Ground state of 3 logarithmic charges on the half-line x > −2 beside 2 fixed charges

3 classical unit charges move on the half-line x > −2, with the pair energy −ln|x − x′|. Each also has the energy U(x) = (1/2)x − ln|x + 2| − 5 ln|x|, from a uniform field, a charge 1 fixed at −2 and a charge 5 fixed at 0. Find the lowest energy E₀, and how many charges lie on each side of 0.

Bounds, including the cost of any other n, are rounded outwards (lower ones down, upper ones up). Gaps come from the printed bounds.

With the order fixed, and the number n of charges left of 0, every term is convex, so the energy lies above its tangent plane and a stationary point is that sector's minimum. Following Stieltjes, let y = Π(x − x_i). The force on x_i from the other mobile charges is y″/(2y′), and must equal U′ = 1/2 − 1/(x + 2) − 5/x. So (x² + 2x)y″ + (−x² + 10x + 20)y′ vanishes at all 3 zeros of y, and is a multiple of y. The leading power fixes the factor as −3x + λ, with λ still free.

Moving −3xy to the left leaves a tridiagonal eigenvalue problem for λ:
1 ↦ 3x
x ↦ 2x² + 10x + 20
x² ↦ x³ + 22x² + 44x
x³ ↦ 36x³ + 72x²
The leading minors of λ minus this matrix, by the three-term recursion, are
λ
λ² − 10λ − 60
λ³ − 32λ² + 72λ + 1320
λ⁴ − 68λ³ + 1152λ² − 552λ − 43200

The last has 4 real roots. Each gives a y with a different n, as isolating its zeros in interval arithmetic shows, so every sector is covered. Σx and E use the unrounded zeros.
λ | Σx | zeros | n | E, at least
−5.14 | 41.14 | 7.605, 13.038, 20.497 | 0 | −31.859530
8.679 | 27.321 | −1.718, 10.652, 18.387 | 1 | −27.2812
23.845 | 12.155 | −1.825, −1.41, 15.39 | 2 | −17.6900
40.616 | −4.616 | −1.876, −1.589, −1.151 | 3 | −2.9367
Each sector attains its E, so −31.859530 ≤ E₀ ≤ −31.859529, with n = 0. Any other n costs at least 4.5 more. For n = 0, y ≈ x³ − 41.14x² + 522.3x − 2032.

Cluster bounds, for comparison. Averaging over all subsets of m charges, E is 6/(m(m − 1)) times the mean energy of a subset in the weaker field tU, with t = (m − 1)/2. The same equation gives a subset's minimum. The last column is the gap per pair, relative to the unit coupling.
m | t | best positions | minimum | factor | lower bound | gap
2 | 1/2 | 8.427, 18.998 | −10.88571 | 3 | −32.658 | 27%